Where are the electrons of the americium atom?

The americium atom has 95 electrons and a fixed nucleus, with H = Σᵢ(−½∇ᵢ² − 95/rᵢ) + W (continuum, nonrelativistic, atomic units), where W sums 1/rᵢⱼ over 4465 pairs. Let n count the electrons within R of the nucleus. Bound ⟨n⟩ in an exact ground state, of energy E, for R = 0.021, 0.072, 0.19, 0.52 and 4.1 bohr.

Bounds are rounded outwards (lower ones down, upper ones up). The gap and percentages come from the printed numbers.

The Hartree–Fock determinant [Rn] 5f⁷ 6d 7s ¹⁰D° gives E ≤ −27695. So for any number t, a lower bound L on H + tn gives, in the ground state, t⟨n⟩ ≥ L − E ≥ L + 27695. Smearing the 95 electrons to Gaussians of width s lowers their repulsion, and their difference from a screening charge (charges q shaped like exp(−r²/a²)) has a positive Coulomb energy. Dropping that square gives Onsager's inequality W ≥ Σᵢu(rᵢ) − D, with u(r) = maxₛ[Σq erf(r/√(a² + s²))/r − 1/(√(2π)s)] and D = ΣΣqq′/√(π(a² + a′²)). That leaves independent electrons, whose lowest levels we add up. At t = 0, (q, a) = (3.9, 0.023), (15.6, 0.084), (38.9, 0.26), (34.7, 0.88) gives D ≤ 10761.86 (the unrounded sum of self-energies near 264, 1156, 2322, 546 and cross terms near 788, 656, 173, 2506, 691, 1660). At a few radii, with one term for each Gaussian and the smeared electron's self-energy last, adding the terms as rounded:

r | best s | u(r) | screened charge 95 − ru
0.01 | 0.012 | 162 + 206 + 169 + 44 − 33 = 548 | 89.5
0.03 | 0.016 | 113 + 198 + 168 + 44 − 25 = 498 | 80.1
0.1 | 0.035 | 39.0 + 137.3 + 159.6 + 44.3 − 11.4 = 368.8 | 58.1
0.3 | 0.082 | 13.0 + 52.0 + 114.2 + 42.7 − 4.9 = 217.0 | 29.9
1 | 0.29 | 3.90 + 15.60 + 38.89 + 30.30 − 1.38 = 87.31 | 7.7
3 | 1.2 | 1.30 + 5.20 + 12.96 + 11.52 − 0.33 = 30.65 | 3.1
10 | 4.2 | 0.390 + 1.559 + 3.887 + 3.467 − 0.095 = 9.208 | 2.9

Lower bounds on the filled levels of −½∇² − 95/r + u are 1s² −3979.23, 2s² −699.73, 2p⁶ −679.73, 3s² −179.77, 3p⁶ −169.44, 3d¹⁰ −149.64, 4s² −46.56, 4p⁶ −41.65, 4d¹⁰ −32.33, 4f¹⁴ −19.32, 5s² −10.31, 5p⁶ −8.32, 5d¹⁰ −4.76, 6s² −1.60, 6p⁶ −1.13, 5f⁹ −0.64, so E ≥ −17379.56 − 10761.86 ≥ −28142. That gap, 447 or 1.6% of the upper bound's size, gets divided by t, so t can't be small, while a large t distorts the atom.

The term tn is a barrier of radius R for t > 0, which bounds the count from below, and a well for t < 0, which bounds it from above. The screening is refitted each time. The table has the best t tried from a round series, and, if that gives information, a smaller and a larger one.

R | t | L | count
0.021 | 1000 | −26244 | ≥ 1.4
0.021 | 2000 | −24559 | ≥ 1.5
0.021 | 5000 | −21148 | ≥ 1.3
0.021 | −1000 | −30268 | ≤ 2.6
0.021 | −2000 | −32672 | ≤ 2.5
0.021 | −5000 | −42505 | ≤ 3.0
0.072 | 200 | −26217 | ≥ 7.3
0.072 | 500 | −23732 | ≥ 7.9
0.072 | 1000 | −20972 | ≥ 6.7
0.072 | −150 | −29733 | ≤ 13.6
0.072 | −300 | −31470 | ≤ 12.6
0.072 | −700 | −36953 | ≤ 13.3
0.19 | 70 | −26225 | ≥ 21.0
0.19 | 150 | −24272 | ≥ 22.8
0.19 | 300 | −21668 | ≥ 20.0
0.19 | −50 | −29640 | ≤ 38.9
0.19 | −100 | −31282 | ≤ 35.9
0.19 | −200 | −35025 | ≤ 36.7
0.52 | 20 | −26960 | ≥ 36.7
0.52 | 50 | −25398 | ≥ 45.9
0.52 | 100 | −23473 | ≥ 42.2
0.52 | −20 | −29388 | ≤ 84.7
0.52 | −50 | −31471 | ≤ 75.6
0.52 | −100 | −35735 | ≤ 80.4
4.1 | 15 | −26913 | ≥ 52.1
4.1 | 30 | −25858 | ≥ 61.2
4.1 | 70 | −23505 | ≥ 59.8
4.1 | −700 | −94642 | ≤ 95.7 (no information)

For the barrier of height 150 and radius 0.19, (q, a) = (3.2, 0.021), (10.8, 0.071), (41.5, 0.28), (37.4, 0.9) gives D ≤ 9247.94 and, per electron, the lower bounds 1s² −3886.68, 2s² −598.57, 2p⁶ −580.72, 3s² −124.84, 3p⁶ −109.17, 3d¹⁰ −76.81, 4s² −37.40, 4p⁶ −32.15, 4d¹⁰ −22.58, 4f¹⁴ −20.58, 5s² −8.80, 5p⁶ −6.88, 5d¹⁰ −3.68, 6s² −1.51, 6p⁶ −1.09, 5f⁹ −1.04, so H + tn ≥ −15023.84 − 9247.94 ≥ −24272. Hence ⟨n⟩ ≥ (−24272 + 27695)/150 ≥ 22.8. Keeping the screening of t = 0 would give only 21.3.

For the well of depth 100 and radius 0.19, (q, a) = (4.3, 0.024), (19.5, 0.094), (34.3, 0.23), (34.5, 0.8) gives D ≤ 12043.46 and, per electron, the lower bounds 1s² −4039.80, 2s² −764.33, 2p⁶ −743.29, 3s² −231.29, 3p⁶ −224.39, 3d¹⁰ −210.85, 4s² −46.96, 4p⁶ −41.69, 4d¹⁰ −32.62, 4f¹⁴ −32.19, 5s² −9.69, 5p⁶ −7.71, 5d¹⁰ −4.45, 6s² −1.66, 6p⁶ −1.23, 5f⁹ −1.20, so H + tn ≥ −19237.98 − 12043.46 ≥ −31282. Hence ⟨n⟩ ≤ (−31282 + 27695)/(−100) ≤ 35.9. Keeping the screening of t = 0 would give only 37.2.

Taking the best rows, and that the count lies between 0 and 95:

R | subshells with ⟨r⟩ < R | determinant's count | certified count | enclosed charge 95 − ⟨n⟩
0.021 | 1s | 2.0 | 1.5 to 2.5 | 92.5 to 93.5
0.072 | 1s 2s 2p | 10.1 | 7.9 to 12.6 | 82.4 to 87.1
0.19 | 1s 2s 2p 3s 3p 3d | 28.4 | 22.8 to 35.9 | 59.1 to 72.2
0.52 | 1s 2s 2p 3s 3p 3d 4s 4p 4d 4f | 60.0 | 45.9 to 75.6 | 19.4 to 49.1
4.1 | 1s 2s 2p 3s 3p 3d 4s 4p 4d 4f 5s 5p 5d 5f 6s 6p 6d | 94.0 | 61.2 to 95.0 | 0.0 to 33.8

The intervals span 50%, 47%, 46%, 50% and 36% of the determinant's counts. On average at most 33.8 electrons lie beyond 4.1 bohr.